Bottom of the lowest band, from local energies, in a hexagonal lattice with space group P6̄m2

A particle in the infinite continuum has H = −∇² + V, where

V = 0.2 C₁ − 0.3 C₂
C₁ = sin x − sin y − sin(x − y)
C₂ = [sin x − sin y − sin(x − y)] cos z

The coordinates are the phases bᵢ·r of the cell's reciprocal basis, so ∇² = ∂x² + ∂x∂y + ∂y² + 0.5∂z², with energies in units of ħ²b₁²/2m. Reciprocal vectors G = (h, j, l) have integer entries, and |G|² = h² + hj + j² + 0.5l². Bound the least energy E₀, which is measured from V's mean.

Bounds are rounded outwards (lower ones down, upper ones up). Percentages come from the printed numbers.

Term by term V ≥ −(0.2×3 + 0.3×3) = −1.5, and subdividing the cell proves V ≥ v = −1.3. To improve on E₀ ≥ −1.3, write H = (∇ + ∇S)†·(∇ + ∇S) + ε, with S real and periodic. Here ε = V + ∇²S − |∇S|² is the local energy of exp(−S). The first term is nonnegative and annihilates exp(−S), so min ε ≤ E₀ ≤ max ε (Barta).

Build S from C₁ and C₂. Each symmetrized wave C below has −∇²C = tC, so its coefficient in ∇Cᵢ·∇Cⱼ is that in CᵢCⱼ times (tᵢ + tⱼ − t)/2.

wave | t | size at most
C₁ | 1 | 3
C₂ | 1.5 | 3
C₃ = cos z | 0.5 | 1
C₄ = cos x + cos y + cos(x − y) | 1 | 3
C₅ = [cos x + cos y + cos(x − y)] cos z | 1.5 | 3
C₆ = cos 2z | 2 | 1
C₇ = cos(2x − y) + cos(x − 2y) + cos(x + y) | 3 | 3
C₈ = [cos x + cos y + cos(x − y)] cos 2z | 3 | 3
C₉ = [cos(2x − y) + cos(x − 2y) + cos(x + y)] cos z | 3.5 | 3
C₁₀ = cos 2x + cos 2y + cos(2x − 2y) | 4 | 3
C₁₁ = [cos 2x + cos 2y + cos(2x − 2y)] cos z | 4.5 | 3
C₁₂ = [cos(2x − y) + cos(x − 2y) + cos(x + y)] cos 2z | 5 | 3
C₁₃ = [cos 2x + cos 2y + cos(2x − 2y)] cos 2z | 6 | 3

C₁² = 3/2 − C₄ + C₇ − (1/2) C₁₀, so |∇C₁|² = 3/2 − (1/2) C₄ − (1/2) C₇ + (1/2) C₁₀
C₁C₂ = (3/2) C₃ − C₅ + C₉ − (1/2) C₁₁, so ∇C₁·∇C₂ = (3/2) C₃ − (1/2) C₅ − (1/2) C₉ + (1/2) C₁₁
C₂² = 3/4 − (1/2) C₄ + (3/4) C₆ + (1/2) C₇ − (1/2) C₈ − (1/4) C₁₀ + (1/2) C₁₂ − (1/4) C₁₃, so |∇C₂|² = 9/8 − (1/2) C₄ + (3/8) C₆ + (1/8) C₁₀ − (1/2) C₁₂ + (3/8) C₁₃

For S = s₁C₁ + s₂C₂, ε has mean −1.5 s₁² − 1.125 s₂², and its terms include C₁ times 0.2 − s₁ and C₂ times −0.3 − 1.5 s₂.

The coefficients 0.2 and −0.2 would make ∇²S cancel V. Tuned for a term-by-term estimate, S = 0.05 C₁ − 0.2 C₂ gives
ε = −0.04875 + 0.15 C₁ + 0.03 C₃ + 0.02125 C₄ − 0.01 C₅ − 0.015 C₆ + 0.00125 C₇ − 0.01 C₉ − 0.00625 C₁₀ + 0.01 C₁₁ + 0.02 C₁₂ − 0.015 C₁₃.
The waves add up to at most 0.7763 in size, so E₀ ≥ −0.826.

Tuned for the true minimum, S = 0.095 C₁ − 0.19 C₂ gives
ε = −0.05415 + 0.105 C₁ − 0.015 C₂ + 0.05415 C₃ + 0.0225625 C₄ − 0.01805 C₅ − 0.0135375 C₆ + 0.0045125 C₇ − 0.01805 C₉ − 0.009025 C₁₀ + 0.01805 C₁₁ + 0.01805 C₁₂ − 0.0135375 C₁₃.
Subdivision proves −0.398 ≤ ε ≤ 0.32 everywhere.

Since min ε is concave in S, it can be maximized numerically, and then proved by subdivision. The listed waves join S in order of their terms' sizes in the last ε above. The shortfall is measured from the upper end of −0.1359 ≤ E₀ ≤ −0.1358, which Ritz's method and a Schur complement give in 804 fully symmetric functions (the ground state is positive, so it has that symmetry).

waves in S | rounded coefficients of C₁, C₂ | E₀ ≥ | relative shortfall | time
C₁ and C₂ | 0.095, −0.19 | −0.397 | 192% | 57 ms
+ C₃, C₄ | 0.17, −0.13 | −0.261 | 92% | 0.1 s
+ C₅, C₉, C₁₁ | 0.19, −0.17 | −0.201 | 48% | 0.5 s
+ C₆, C₇, C₈, C₁₀, C₁₂, C₁₃ | 0.19, −0.17 | −0.183 | 35% | 1.2 s
+ 13 more from the previous row's ε | 0.19, −0.18 | −0.164 | 21% | 0.8 s

The dual of the first row minimizes the energy over densities subject only to the uncertainty relation ⟨−∇²⟩ ≥ (1/4) ⟨C₁⟩²/⟨3/2 − (1/2) C₄ − (1/2) C₇ + (1/2) C₁₀⟩ and those for other mixtures of C₁ and C₂. These means are uncertified:

mean of | relaxed density | ground state
C₁ | −1.4 | −0.8
C₂ | 1.1 | 0.5
−∇² | 0.22 | 0.19

Second-order perturbation theory gives −0.2²×(3/2)/1 − 0.3²×(3/4)/1.5 ≈ −0.1050, which is provably too high, by about 23% of |E₀|.